Cutting a 10-site piece of the triangular lattice into fragments: lower bounds in the Hubbard model

The sites, with one orbital each, lie on a triangular grid:

         1
   2   3   4   5   6
 7   8           9  10

The 14 nearest-neighbour bonds are 2–3–4–5–6, 7–8, 9–10, 1–3, 1–4, 2–7, 2–8, 3–8, 5–9, 6–9 and 6–10. The Hamiltonian is H = −t Σ hᵢⱼ + U Σ nᵢ↑nᵢ↓, where hᵢⱼ = Σσ (c†ᵢσ cⱼσ + h.c.) hops along a bond. Here t = 1 and U = 12, so energies are in units of t.

We bound E₀, the lowest energy of this finite lattice model with five electrons, using interacting pieces of at most six sites.

Bounds are rounded outwards (lower ones down, upper ones up, after a tiny safety margin that can shift even round values), unless marked “about”. Gaps and percentages come from the printed numbers.

From above, the best determinant found gives −7.327 and a Lanczos vector of spin 1/2 over 5400 determinants gives E₀ ≤ −9.747, with a hopping energy of −10.7. For a lower bound, put xᵢ = nᵢ − 1 and qᵢ = xᵢ²/2. Since Σxᵢ = −5, the on-site terms equal 12Σqᵢ − 30, and any multiple μ(Σxᵢ + 5) can be subtracted. If H is cut into pieces, E₀ is at least the sum of their lowest eigenvalues, each taken over all electron numbers N and spins S (Anderson's bound).

Start with the stars (a site and its neighbours). A piece that lies inside a larger one is dropped. Each term is shared equally among those of the five pieces that contain it. Here μ = −6. Like pieces share a row.

piece | how many | N, S | energy ≥
−(1/2)(h₁₃ + h₁₄ + h₂₃ + h₂₈ + h₃₄ + h₃₈) + 6(q₁ + q₂ + q₈) + 4(q₃ + q₄) + 3(x₁ + x₂ + x₈) + 2(x₃ + x₄) | 1 | 3, 1/2 | −2.210
−(1/2)(h₁₃ + h₁₄ + h₃₄ + h₄₅) + 6q₁ + 4(q₃ + q₄ + q₅) + 3x₁ + 2(x₃ + x₄ + x₅) | 1 | 2, 0 | −1.625
−(1/2)(h₂₃ + h₂₈ + h₃₈) − (h₂₇ + h₇₈) + 6(q₂ + q₈) + 4q₃ + 12q₇ + 3(x₂ + x₈) + 2x₃ + 6x₇ | 2 | 2, 0 | −2.820
−(1/2)(h₄₅ + h₅₆ + h₅₉ + h₆₉) + 4(q₄ + q₅) + 6(q₆ + q₉) + 2(x₄ + x₅) + 3(x₆ + x₉) | 1 | 2, 0 | −1.607

So E₀ ≥ −2.210 − 1.625 − 2×2.820 − 1.607 = −11.082. The pieces' ground states disagree: ⟨h₁₃⟩ is 0.79 in {1, 2, 3, 4, 8} but 0.92 in {1, 3, 4, 5} (the symmetry-averaged trial state has 0.65), and ⟨q₃⟩ is 0.200 in {1, 2, 3, 4, 8} but 0.317 in {2, 3, 7, 8} (the trial state has 0.254). Moving a little of a term to the piece where it contributes the higher energy raises the sum.

The next table tunes the shares, then adds a free-electron piece that spans the whole graph (its minimum is −Σ|one-electron levels|), and then lets overlapping pieces trade terms Sᵢ·Sⱼ, xᵢxⱼ and longer hops that cancel in the sum. Each entry has its own tuned μ.

pieces | how many | sites in each | equal | tuned | free piece | trades | gap/hopping energy | seconds
bonds | 14 | 2 | −14.001 | −14.001 | −12.521 | −12.521 | 26% | 1.2
stars | 5 | 4–5 | −11.026 | −10.543 | −10.542 | −10.319 | 5.3% | 3.0
connected triples | 17 | 3 | −12.120 | −11.175 | −11.036 | −10.578 | 7.8% | 3.5
connected sets of four | 20 | 4 | −11.985 | −10.979 | −10.910 | −10.325 | 5.4% | 6.9
bonds with all their neighbours | 4 | 5–6 | −10.375 | −9.909 | −9.909 | −9.879 | 1.2% | 12

For the bonds with all their neighbours, the three steps remove 74%, 0% and 5% of the equal shares' gap. Without the free piece, the tuned bonds do worse than simply dropping U, which gives about −12.59.

Here is a whole certificate on the bonds with all their neighbours, with the shares from the column “tuned” rounded. Here μ = −6.33, which leaves a constant of 1.65. A piece's slack is its mean in the trial state less its bound.

piece | copies | N, S | energy ≥ | slack
−0.01h₁₄ + 0.07q₁ + 0.01(q₂ + q₈) + 0.02q₃ + 0.05q₄ + 0.04x₁ + 0.01x₃ + 0.03x₄ | 1 | tie, 3 to 4 electrons | −0.016 | 0.008
−1.02h₁₃ − 0.62h₁₄ − (h₂₃ + h₂₇ + h₂₈ + h₃₈ + h₇₈) − 0.87h₃₄ + 10.07q₁ + 11.99(q₂ + q₈) + 11.75q₃ + 6.31q₄ + 12q₇ + 5.27x₁ + 6.33(x₂ + x₇ + x₈) + 6.19x₃ + 3.25x₄ | 1 | 3, 1/2 | −6.050 | 0.063
0.02h₁₃ − 0.37h₁₄ − 0.13h₃₄ − 0.26h₄₅ − 0.12(h₅₆ + h₅₉) + 1.86q₁ + 0.23q₃ + 3.49q₄ + 2.07q₅ + 0.4(q₆ + q₉) + 1.02x₁ + 0.13x₃ + 1.89x₄ + 1.12x₅ + 0.2(x₆ + x₉) | 1 | 3, 1/2 | −0.867 | 0.054
−0.74h₄₅ − 0.88(h₅₆ + h₅₉) − (h₆₉ + h₆,₁₀ + h₉,₁₀) + 2.15q₄ + 9.93q₅ + 11.6(q₆ + q₉) + 12q₁₀ + 1.16x₄ + 5.21x₅ + 6.13(x₆ + x₉) + 6.33x₁₀ | 1 | 3, 1/2 | −4.635 | 0.045

So E₀ ≥ 1.65 − 0.016 − 6.050 − 0.867 − 4.635 = −9.918. The slacks add up to 0.170, which is this certificate's gap up to rounding, and 37% of that lies in the piece on {1, 2, 3, 4, 7, 8}. The best entry in the table of all the cuts gives −9.879 ≤ E₀ ≤ −9.747.